Weighted clusters for the mixed-spin (1, 1/2) Heisenberg model on the three-dimensional Lieb lattice

Spins 1 (A sites) and 1/2 (B sites) sit on the infinite three-dimensional Lieb lattice (a simple cubic lattice with an extra site on every bond). Its 3D cell has four sites (A, B1 to B3), and B1(0,1,0) is B1 shifted by (0,1,0) cells. Each cell's six bonds are equivalent, with J = 1: A–B1, A–B1(0,1,0), A–B2, A–B2(0,0,1), A–B3, A–B3(−1,0,0).
H = Σ J Sᵢ·Sⱼ counts each bond once, with ħ = 1. Bound the ground-state energy per site, e.

Bounds are rounded outwards (lower ones down, upper ones up), and a tiny safety margin can shift even round values. Unless stated otherwise, gaps and percentages come from the printed numbers.

Let c be the mean of ⟨S·S⟩ over the bonds. Then e = 1.5 c. Adding angular momenta shows 6c ≥ −4 on a six-arm star (A, B1, B2, B3, B1(0,1,0), B2(0,0,1), B3(−1,0,0)). Multiplying by 0.25 gives e ≥ −1.0000.

Any state bounds e from above. These repeat a unit along the given cell vectors, perhaps with commuting or disjoint gates on top, so that interval arithmetic can evaluate them on the infinite lattice.
optimized unit | repeated by | e ≤
four unentangled spins | (1,0,0) (0,1,0) (0,0,1) | −0.75 + 10⁻⁶
four spins with 6 commuting gates exp(−iθSᶻSᶻ), one a bond, in local axes | (1,0,0) (0,1,0) (0,0,1) | −0.9141
one 12-site cluster | (1,1,−1) (1,0,1) (0,1,1) | −0.8654
one 12-site cluster joined by three 4-site gates | (1,1,−1) (1,0,1) (0,1,1) | −0.9380

For Anderson's cluster bound, spread one cell's total coupling, 6 for c, over the matching terms in a cluster, to make an operator W. Averaged over its symmetry copies, ⟨W⟩ = 4e in the ground state, so e ≥ λ/4 for its lowest eigenvalue λ. The weights can be tuned, and other terms added with weights that cancel over equivalent places, since neither changes that average. These are six of 33 clusters tried with tuned weights, each the best trade-off of bound and simplicity in its size range, except IV, picked as a weaker contrast:
I, B1 with its two neighbours: B1, A, A(0,−1,0)
II, A with its six neighbours: A, B1, B2, B3, B1(0,1,0), B2(0,0,1), B3(−1,0,0)
III, A with its six neighbours and one further site: A, B1, B1(0,1,0), A(0,−1,0), B2, B3, B2(0,0,1), B3(−1,0,0)
IV, B1 with its two neighbours and eight further sites: B1, A, A(0,−1,0), B2, B3, B2(0,−1,0), B2(0,0,1), B3(−1,0,0), B3(0,−1,0), B2(0,−1,1), B3(−1,−1,0)
V, B1 with its two neighbours and nine further sites: B1, A(0,−1,0), A, B1(0,−1,0), B2(0,−1,0), B3(0,−1,0), B2(0,−1,1), B3(−1,−1,0), B2, B3, B2(0,0,1), B3(−1,0,0)
VI, B1 with its two neighbours and ten further sites: B1, A, A(0,−1,0), B1(0,1,0), B1(0,−1,0), B2, B3, B2(0,−1,0), B2(0,0,1), B3(−1,0,0), B3(0,−1,0), B2(0,−1,1), B3(−1,−1,0)

The table has certified lower bounds on e, with the number of free weights in brackets. The gap is from a row's best bound to the best trial state's energy, relative to that energy's magnitude, 0.9380.
cluster | sites | bonds | equal weights | tuned weights | added pair terms | added four-site terms | gap | seconds
I | 3 | 2 | −1.1251 | none free | none free | not run | 20% | <0.1
II | 7 | 6 | −1.0001 | none free | none free | none free | 6.6% | 0.1
III | 8 | 7 | −1.0362 | −1.0001 (3) | −1.0001 (6) | −1.0001 (22) | 6.6% | 0.4
IV | 11 | 10 | −1.0367 | −1.0240 (1) | −1.0080 (2) | −1.0076 (5) | 7.4% | 0.5
V | 12 | 11 | −1.0120 | −0.9939 (4) | −0.9719 (11) | −0.9714 (102) | 3.6% | 11
VI | 13 | 12 | −0.9915 | −0.9849 (2) | −0.9613 (5) | not run | 2.5% | 2
On VI, tuned weights close 12% of the gap from −0.9915 and added pair terms 44%. The 8 sites of III beat the 11 of IV by 0.0075.

Number the sites of VI from 1 to 13. Each row's terms share its weight evenly.
for | terms | equal weight | mean in a ground state of that W | tuned weight
c | 1–2, 1–3 | 1 | −0.580 | 1.6
c | 2–4, 3–5 | 1 | −0.677 | 0.9
c | 2–6, 2–7, 2–9, 2–10, 3–8, 3–11, 3–12, 3–13 | 4 | −0.677 | 3.5
Equal weights let c be −0.677 on 2–6 but −0.580 on the equivalent 1–2. Tuning gives these two terms the weights 0.44 and 0.80, and both means become −0.656 in a mixture of the tuned W's lowest states. For total Sᶻ = 3/2, 5/2, 7/2, 9/2, 11/2, W's lowest levels are −3.9394, −3.9394, −3.9394, −2.6787, −1.2062, and no other sector goes below the least of them. With these rounded weights, interval Cholesky factorization proves W ≥ −3.9394, so e ≥ −0.9849.

That optimum still tells apart operators that the lattice makes equivalent. Added terms equalize the sets (a) and (b) in turn.
set | added terms | mean just before its turn | weight
(a) | S·S on 1–6, 1–7, 1–8, 1–9, 1–10, 1–11, 1–12, 1–13 | 0.224 | −4.191
(a) | S·S on 4–6, 4–7, 4–9, 4–10, 5–8, 5–11, 5–12, 5–13 | 0.250 | 2.096
(a) | S·S on 6–7, 6–10, 7–9, 8–11, 8–13, 9–10, 11–12, 12–13 | 0.250 | 2.095
(b) | S·S on 1–4, 1–5 | 0.221 | −1.048
(b) | S·S on 6–9, 7–10, 8–12, 11–13 | 0.250 | 1.048
The three earlier weights are now 1.932, 0.814, 3.254. With this rounding, W ≥ −3.8451, so e ≥ −0.9613, a gain of 0.0236. With unrounded weights, the two steps bring 74% and 26% of the gain.

So −0.9613 ≤ e ≤ −0.9380, which is 0.1880 to 0.2113 below the unentangled state's −0.75. Quantum Monte Carlo on 864 sites at temperature 1/20 gives an uncertified −0.9418 ± 0.0002, 84% of the way from the lower bound to the upper.